Closed walks for free fermions on a pentagonal bipyramid

Each site has one fermion mode, and the number of particles is free. Enclose the lowest eigenvalue E₀ of
  (a) H = (−c₁†c₂ − c₁†c₅ − c₁†c₆ − c₁†c₇ − c₂†c₃ − c₂†c₆ − c₂†c₇ − c₃†c₄ − c₃†c₆ − c₃†c₇ − c₄†c₅ − c₄†c₆ − c₄†c₇ − c₅†c₆ − c₅†c₇ + h.c.) + 2c₁†c₁ + 2c₂†c₂ + 2c₃†c₃ + 2c₄†c₄ + 2c₅†c₅ + 2c₆†c₆ + 2c₇†c₇
  (b) H = (−3c₁†c₂ − 3c₁†c₅ − c₁†c₆ − c₁†c₇ − 3c₂†c₃ − c₂†c₆ − c₂†c₇ − 3c₃†c₄ − c₃†c₆ − c₃†c₇ − 3c₄†c₅ − c₄†c₆ − c₄†c₇ − c₅†c₆ − c₅†c₇ + h.c.) + 2c₁†c₁ + 2c₂†c₂ + 2c₃†c₃ + 2c₄†c₄ + 2c₅†c₅ + 2c₆†c₆ + 2c₇†c₇
  (c) H = (−c₁†c₂ − c₁†c₅ − c₁†c₆ − c₁†c₇ − c₂†c₃ − c₂†c₆ − c₂†c₇ − c₃†c₄ − c₃†c₆ − c₃†c₇ − c₄†c₅ − c₄†c₆ − c₄†c₇ − c₅†c₆ − c₅†c₇ + h.c.) + 2c₁†c₁ + 2c₂†c₂ + 2c₃†c₃ + 2c₄†c₄ + 2c₅†c₅
  (d) H = (−c₁†c₂ − c₁†c₅ − c₁†c₆ − c₁†c₇ − c₂†c₃ − c₂†c₆ − c₂†c₇ − c₃†c₄ − c₃†c₆ − c₃†c₇ − c₄†c₅ − c₄†c₆ − c₄†c₇ − c₅†c₆ − c₅†c₇ + h.c.) + c₁†c₁ + c₂†c₂ + c₃†c₃ + c₄†c₄ + c₅†c₅ + 2c₆†c₆ + 2c₇†c₇

Bounds, including intermediate ones, are rounded outwards (lower ones down, upper ones up). Percentages come from the rounded numbers as printed.

(a) Let T be the one-particle matrix. Filling its negative levels gives E₀ = (tr T − S)/2, with S = tr |T|. S is bounded through the traces of powers of T, which are sums over closed walks. Here tr T = 14. Applied to each site's unit vector, T, T² and T³ give
  site 1 (and 2, 3, 4, 5, in another order): (2, −1, 0, 0, −1, −1, −1), (8, −2, 3, 3, −2, −2, −2), (24, −11, 9, 9, −11, −14, −14)
  site 6 (and 7): (−1, −1, −1, −1, −1, 2, 0), (−2, −2, −2, −2, −2, 9, 5), (−14, −14, −14, −14, −14, 28, 20)
Their squared norms add up to tr T² = 5·8 + 2·9 = 58, tr T⁴ = 5·98 + 2·126 = 742 and tr T⁶ = 5·1372 + 2·2164 = 11188. By Hölder's inequality, √((tr T²)³/tr T⁴) ≤ S ≤ √(n tr T²) for n sites. That is √(58³/742) ≤ S ≤ √(7·58), or 16.2158 ≤ S ≤ 20.1495.

By the rows' sums of absolute values, every level has a size x between 0 and 7. Sum over the levels a polynomial that is nonnegative there, and whose only odd power is x:
  (x − 3)²(7 − x)(x + 13) = −x⁴ + 118x² − 600x + 819, so S ≤ (−742 + 118·58 + 819·7)/600 = 19.725
  (x² − 6x + 8)²(x² + 12x + 44) = x⁶ − 48x⁴ + 1200x² − 3456x + 2816, so S ≤ (11188 − 48·742 + 1200·58 + 2816·7)/3456 = 5407/288 ≤ 18.7744
Finally, E₀ = (14 − S)/2.

Hence −2.3872 ≤ E₀ ≤ −1.1079, a gap of 16% of the upper bound's depth below the spectrum's mean (at 7). Numerically (uncertified) E₀ ≈ −2.3166, so the upper bound has 94% of the slack.

(b) Here tr T = 14. Applied to each site's unit vector, T, T² and T³ give
  site 1 (and 2, 3, 4, 5): (2, −3, 0, 0, −3, −1, −1), (24, −10, 11, 11, −10, 2, 2), (104, −129, 15, 15, −129, −22, −22)
  site 6 (and 7): (−1, −1, −1, −1, −1, 2, 0), (2, 2, 2, 2, 2, 9, 5), (−22, −22, −22, −22, −22, 8, 0)
So tr T² = 5·24 + 2·9 = 138, tr T⁴ = 5·1026 + 2·126 = 5382 and tr T⁶ = 5·45516 + 2·2484 = 232548. By Hölder's inequality, √(138³/5382) ≤ S ≤ √(7·138), or 22.0976 ≤ S ≤ 31.0806.

Now x ≤ 10:
  (x − 4)²(10 − x)(x + 18) = −x⁴ + 228x² − 1568x + 2880, so S ≤ (−5382 + 228·138 + 2880·7)/1568 = 3303/112 ≤ 29.4911
  (x² − 9x + 14)²(x² + 18x + 95) = x⁶ − 120x⁴ + 6015x² − 20412x + 18620, so S ≤ (232548 − 120·5382 + 6015·138 + 18620·7)/20412 ≤ 26.8038
Finally, E₀ = (14 − S)/2.

Hence −6.4019 ≤ E₀ ≤ −4.0488, a gap of 21% of the upper bound's depth below the spectrum's mean (at 7). Numerically E₀ ≈ −5.3589, so the upper bound has 56% of the slack.

(c) Here tr T = 10. Applied to each site's unit vector, T, T² and T³ give
  site 1 (and 2, 3, 4, 5): (2, −1, 0, 0, −1, −1, −1), (8, −2, 3, 3, −2, 0, 0), (20, −15, 5, 5, −15, −10, −10)
  site 6 (and 7): (−1, −1, −1, −1, −1, 0, 0), (0, 0, 0, 0, 0, 5, 5), (−10, −10, −10, −10, −10, 0, 0)
So tr T² = 5·8 + 2·5 = 50, tr T⁴ = 5·90 + 2·50 = 550 and tr T⁶ = 5·1100 + 2·500 = 6500. By Hölder's inequality, √(50³/550) ≤ S ≤ √(7·50), or 15.0755 ≤ S ≤ 18.7083.

Now x ≤ 6:
  (2x − 5)²(6 − x)(x + 11) = −4x⁴ + 339x² − 1445x + 1650, so S ≤ (−4·550 + 339·50 + 1650·7)/1445 = 5260/289 ≤ 18.2007
  (x² − 5x + 5)²(x² + 10x + 30) = x⁶ − 35x⁴ + 575x² − 1250x + 750, so S ≤ (6500 − 35·550 + 575·50 + 750·7)/1250 = 17
Finally, E₀ = (10 − S)/2.

Hence −3.5 ≤ E₀ ≤ −2.5377, a gap of 13% of the upper bound's depth below the spectrum's mean (at 5). Numerically E₀ ≈ −3.1623, so the upper bound has 65% of the slack.

(d) Here tr T = 9. Applied to each site's unit vector, T, T² and T³ give
  site 1 (and 2, 3, 4, 5): (1, −1, 0, 0, −1, −1, −1), (5, 0, 3, 3, 0, −1, −1), (7, −6, 2, 2, −6, −13, −13)
  site 6 (and 7): (−1, −1, −1, −1, −1, 2, 0), (−1, −1, −1, −1, −1, 9, 5), (−13, −13, −13, −13, −13, 23, 15)
So tr T² = 5·5 + 2·9 = 43, tr T⁴ = 5·45 + 2·111 = 447 and tr T⁶ = 5·467 + 2·1599 = 5533. By Hölder's inequality, √(43³/447) ≤ S ≤ √(7·43), or 13.3367 ≤ S ≤ 17.3494.

Now x ≤ 7:
  (2x − 5)²(7 − x)(x + 12) = −4x⁴ + 411x² − 1805x + 2100, so S ≤ (−4·447 + 411·43 + 2100·7)/1805 = 6117/361 ≤ 16.9446
  (x² − 5x + 5)²(x² + 10x + 30) = x⁶ − 35x⁴ + 575x² − 1250x + 750, so S ≤ (5533 − 35·447 + 575·43 + 750·7)/1250 = 15.8904
  x(x − 3)²(7 − x)(13x² + 169x + 600) = −13x⁶ + 934x⁴ − 19953x² + 37800x, so S ≥ (13·5533 − 934·447 + 19953·43)/37800 ≥ 13.5558
Finally, E₀ = (9 − S)/2.

Hence −3.4452 ≤ E₀ ≤ −2.2779, a gap of 17% of the upper bound's depth below the spectrum's mean (at 9/2). Numerically E₀ ≈ −3.0000, so the upper bound has 62% of the slack.